Rydberg blockade on a 30-site patch of the square lattice, at detuning Δ = 0.5

30 atoms sit on a square grid of spacing 1:
  1  2  3  4  5
  6  7  8  9 10
 11 12 13 14 15
 16 17 18 19 20
 21 22 23 24 25
 26 27 28 29 30
A radius of 1.6 blockades 89 pairs. No such pair may be doubly excited. In units of half the Rabi frequency, H = −Σ σˣᵢ − Δk on the allowed configurations, where k counts excited atoms and Δ = 0.5. Bound the lowest energy E₀.

Bounds, including those on Hψ/ψ, ⟨k⟩ and the cliques' levels, are rounded outwards (lower ones down, upper ones up). Widths come from the printed bounds.

Keeping the blockade only inside the cliques {1,2,6,7}, {3,8}, {4,5,9,10}, {11,12,16,17}, {13,14,18,19}, {15,20}, {21,26}, {22,23,27,28}, {24,25,29,30} enlarges the space, which can only lower the energy. Each clique is then a superatom whose drive grows as √size, with lowest level −(0.5 + √(0.25 + 4×4))/2 > −2.266 and −(0.5 + √(0.25 + 4×2))/2 > −1.687, so E₀ ≥ −6×2.266 − 3×1.687 = −18.657.

Off-diagonal elements are ≤ 0, so E₀ ≥ min Hψ/ψ for any ψ > 0 (Barta). The N(k) configurations with k excitations leave at most F(k) atoms free to be excited. Take ψ = 0.63ᵏ. Then Hψ/ψ (last column) is lowest for an excited set that leaves the most free:
k | N | such a set | its free atoms | F | −k/0.63 − 0.5k − 0.63F ≥
0 | 1 | {} | {1…30} | 30 | −18.9
1 | 30 | {1} | {3,4,5,8…30} | 26 | −18.47
2 | 346 | {1,3} | {5,10…30} | 22 | −18.04
3 | 1976 | {1,3,5} | {11…30} | 20 | −18.87
4 | 6014 | {1,3,5,11} | {13,14,15,18…30} | 16 | −18.43
5 | 9856 | {1,3,5,11,13} | {15,20…30} | 12 | −18
6 | 8544 | {1,3,5,11,13,15} | {21…30} | 10 | −18.83
7 | 3760 | {1,3,5,11,13,15,21} | {23,24,25,28,29,30} | 6 | −18.4
8 | 796 | {1,3,5,11,13,15,21,23} | {25,30} | 2 | −17.96
9 | 64 | {1,3,5,11,13,15,21,23,25} | {} | 0 | −18.79
So this ψ gives E₀ ≥ −18.90. From above, ψ = 0.55ᵏ weights the rows by N×0.3025ᵏ ≈ 1, 9.08, 31.7, 54.7, 50.4, 25.0, 6.55, 0.871, 0.0558, 0.00136. The unrounded weights give ⟨k⟩ ≥ 3.395, so E₀ ≤ −(0.5 + 2/0.55)⟨k⟩ ≤ −14.04.

Now let ψ be any function of k. Barta gives E₀ ≥ −18.42 if every ratio r(k) = ψ(k+1)/ψ(k) has F(k)r(k) ≤ 18.42 − 0.5k − k/r(k−1). Rounding each down:
  r(0) = 18.42/30 → 0.614
  r(1) = (18.42 − 0.5 − 1/0.614)/26 → 0.6265
  r(2) = (18.42 − 1 − 2/0.6265)/22 → 0.6467
  r(3) = (18.42 − 1.5 − 3/0.6467)/20 → 0.614
  r(4) = (18.42 − 2 − 4/0.614)/16 → 0.619
  r(5) = (18.42 − 2.5 − 5/0.619)/12 → 0.6535
  r(6) = (18.42 − 3 − 6/0.6535)/10 → 0.6238
  r(7) = (18.42 − 3.5 − 7/0.6238)/6 → 0.6164
  r(8) = (18.42 − 4 − 8/0.6164)/2 → 0.7207
and finally 18.42 − 4.5 − 9/0.7207 ≈ 1.4 ≥ 0. This is a tridiagonal eigenproblem with squared off-diagonals (k+1)F(k) = 30, 52, 66, 80, 80, 72, 70, 48, 18. Rayleigh's upper bound replaces F(k) by its mean (k+1)N(k+1)/N(k), giving 30, 2²×346/30 ≈ 46.1, 3²×1976/346 ≈ 51.4, 4²×6014/1976 ≈ 48.7, 5²×9856/6014 ≈ 41.0, 6²×8544/9856 ≈ 31.2, 7²×3760/8544 ≈ 21.6, 8²×796/3760 ≈ 13.5, 9²×64/796 ≈ 6.51.

Or each excited atom brings its own factor:
atoms | neighbours | factor | true occupation ≈
1, 5, 26, 30 | 1: {2,6,7} | 0.69 | 0.36
2, 4, 27, 29 | 2: {1,3,6,7,8} | 0.41 | 0.05
3, 28 | 3: {2,4,7,8,9} | 0.69 | 0.31
6, 10, 21, 25 | 6: {1,2,7,11,12} | 0.69 | 0.11
11, 15, 16, 20 | 11: {6,7,12,16,17} | 0.69 | 0.21
7, 9, 22, 24 | 7: {1,2,3,6,8,11,12,13} | 0.41 | 0.02
8, 23 | 8: {2,3,4,7,9,12,13,14} | 0.69 | 0.09
12, 14, 17, 19 | 12: {6,7,8,11,13,16,17,18} | 0.41 | 0.03
13, 18 | 13: {7,8,9,12,14,17,18,19} | 0.69 | 0.18
Of the 31,387 configurations, none is worse than the first of these three:
  {2,4,12,14,22,24} excited, none free: −3 − 6/0.41 ≥ −17.635
  {2,4,12,14,24,27} excited, none free: −3 − 6/0.41 ≥ −17.635
  {2,4,12,14,27,29} excited, none free: −3 − 6/0.41 ≥ −17.635
So E₀ ≥ −17.635, against −18.90 with one factor.

Barta's and Rayleigh's bounds, each optimized separately, with parameters counted after symmetry and widths relative to the 10.3091 that driving provably gains below −4.5:
  ψ(k), from the two tridiagonal eigenvalues (9 parameters): [−18.4143, −14.1049], 42%
  a factor per excited atom (9 parameters, 0.2 s): [−17.4684, −14.7242], 27%
  × a function of k (17 parameters, 0.5 s): [−16.5986, −14.7390], 18%
  × a factor per free atom (25 parameters, 0.9 s): [−15.2833, −14.8005], 4.7%
  × pair factors at distance 2 in the blockade graph (55 parameters, 6 s): [−15.0637, −14.8044], 2.5%
  eigenvector (all 31,387 configurations, 0.1 s): [−14.8092, −14.8091]

Eigenvectors also give E₀ ≥ −13.7982 at Δ = 0.25 and −15.9452 at 0.75. By concavity in Δ, the ground state's ⟨k⟩ lies between 4(14.8091 − 13.7982) = 4.0436 and 4(15.9452 − 14.8091) = 4.5444.